A bulk donor with Weyl spin–orbit coupling, in a Zeeman field

In effective atomic units, H = ½p² + 1.5σ·p − σ_z − 1/r, with Pauli matrices σ. Enclose E, the lowest level with J_z = L_z + σ_z/2 = −3/2, in the 3D continuum.

Bounds are rounded outwards (lower ones down, upper ones up). Gaps and percentages come from the printed numbers.

Without the attraction, H₀ has the lowest band ½p² − √((1.5p_x)² + (1.5p_y)² + (1.5p_z − 1)²). At its minimum the spin lies along the field, and the energy is E₀ = −1.5²/2 − 1 = −2.125.

Absorbing the coupling into a matrix gauge field costs at most (2.25 + 2.25 + 2.25)/2, so the diamagnetic inequality gives E ≥ −0.5 − 3.375 − 1 = −4.875. Giving 0.125p² to the attraction puts its lowest level in this sector, n = 2, at −0.125/0.25. Then the band of H₀ − 0.125p² starts at −1.5²/1.5 − 1 = −2.5. Together, E ≥ −3.0000. From above, the trial function r e^(−λr) with nℓ, m, spin = 2p, −1, ↓ has ⟨H⟩ = 0.5λ² − 0.5λ + 1, and λ = 0.5 gives E ≤ 0.875.

To prove E ≥ ε, show that H − ε has no negative eigenvalue. For a share t of the kinetic energy, write H − ε = [t(p² + λ²)/2 − 1/r] + W. The bracket is diagonal in the Sturmians, which are Coulomb functions with the common exponent λ and ⟨1/r⟩ = 1, here times i^ℓ. Its entries are tλn − 1, with n = radial nodes + ℓ + 1, so only the first few are negative. If W ≥ 0, then W ≥ WP(PWP)⁻¹PW for any projector P (Aronszajn), and with P on a few Sturmians that leaves a finite matrix. For one function φ, with w = ⟨s, Wφ⟩ on each Sturmian s, the determinant changes sign, so that one negative eigenvalue is lifted, if ⟨φ, Wφ⟩ + Σw²/(tλn − 1) < 0. Sturmians left out of a table have w = 0.

Take t = 0.21, λ = 1.8 and ε = −2.77. Then the band of H₀ − 0.105p² starts at −1.5²/1.58 − 1 = −383/158. That is at least ε + tλ²/2 = −2.4298, so W ≥ 0. For the single Sturmian φ with nℓ, m, spin = 2p, −1, ↓,
  Wφ = [2.844/r + 1.15 + 1.5σ·p − σ_z]φ.
The table has each operator's element between s and φ at λ = 1. By scaling, w is their sum with the weights 1.15/1.8 ≈ 0.63889, 1.5 and −1/1.8 ≈ −0.55556, plus 2.844 for s = φ.
s (nℓ, m, spin) | overlap | σ·p | σ_z | w | tλn − 1 | w²/(tλn − 1)
2p, −1, ↓ | 2 | 0 | −2 | 5.233 | −0.244 | −112.2
3p, −1, ↓ | −1 | 0 | 1 | −1.194 | 0.134 | 10.64
3d, −1, ↓ | 0 | −1 | 0 | −1.500 | 0.134 | 16.79
3d, −2, ↑ | 0 | 2 | 0 | 3.000 | 0.134 | 67.16
The last column and ⟨φ, Wφ⟩ = 5.233 add up to −12 < 0. That lifts the bracket's only negative entry, so E ≥ −2.77.

Now P takes all Sturmians with n ≤ N. The upper bound is Rayleigh–Ritz's in the same shells, with its own λ, and both are checked in interval arithmetic.
N | functions | λ | t | lower | upper | gap/binding | seconds, given λ
2 | 1 | 1.8 | 0.21 | −2.77 | 0.9 | 25 | 0.009
3 | 4 | 1.9 | 0.16 | −2.63 | −1.64 | 6.6 | 0.01
4 | 9 | 1.9 | 0.13 | −2.53 | −1.97 | 3.7 | 0.01
6 | 25 | 1.9 | 0.089 | −2.41 | −2.186 | 1.5 | 0.01
8 | 49 | 1.9 | 0.071 | −2.345 | −2.245 | 0.67 | 0.01
11 | 100 | 1.5 | 0.072 | −2.296 | −2.2692 | 0.18 | 0.02
15 | 196 | 1.5 | 0.064 | −2.2765 | −2.27420 | 0.015 | 0.04
21 | 400 | 1.5 | 0.064 | −2.274728 | −2.274692 | 2.4e-4 | 0.2
26 | 625 | 1.5 | 0.064 | −2.2747039 | −2.2747027 | 8.0e-6 | 0.5
The binding energy obeys 0.1497027 ≤ E₀ − E ≤ 0.1497039, and relative gaps use its lower end. The earlier lower bounds fall short of the best upper one by 1740% (diamagnetic inequality), 484% (shared kinetic energy) and 331% (one-function projection).

Perturbation theory from −1/8 adds 1 at first order, and −5.625 (ℓ = 2) at second order. Its total, −4.75, is below the best lower bound by 1650% of the binding energy.

Keeping only the lowest angular momenta, at N = 15 and the same λ, with t searched afresh:
max ℓ | its weight in ψ at N = 26 (uncertified) | lower | upper
1 | 0.0134 | −2.79 | 0.9
2 | 0.0894 | −2.61 | −1.72
3 | 0.1805 | −2.52 | −2.03
4 | 0.2147 | −2.44 | −2.15
5 | 0.1883 | −2.39 | −2.216

The best Ritz function's moments (uncertified), with the first trial's in brackets, are ⟨1/r⟩ ≈ 0.304 (0.250), ⟨r⟩ ≈ 3.90 (5.00), ⟨σ·p⟩ ≈ −1.61 (0) and ⟨σ_z⟩ ≈ 0.915 (−1.00).

Varying a factor on the coupling:
factor | E₀ | binding at least | at most
0.3 | −1.10125 | 0.06530 | 0.06531
0.7 | −1.55125 | 0.10496 | 0.10498
1 | −2.125 | 0.14970 | 0.14971
1.4 | −3.205 | 0.22298 | 0.22310

The sector's lowest level of H + gσ_z is concave in g, and its slope is the mean ⟨σ_z⟩. So the chords between lower bounds at ±g and E ≤ −2.2747027 enclose that mean.
g | lower at g | lower at −g | mean ≥ | ≤
0.3 | −2.0101526 | −2.5546301 | 0.881 | 0.934
0.03 | −2.2473400 | −2.3022100 | 0.9120 | 0.9170
0.003 | −2.2719609 | −2.2774483 | 0.9139 | 0.9152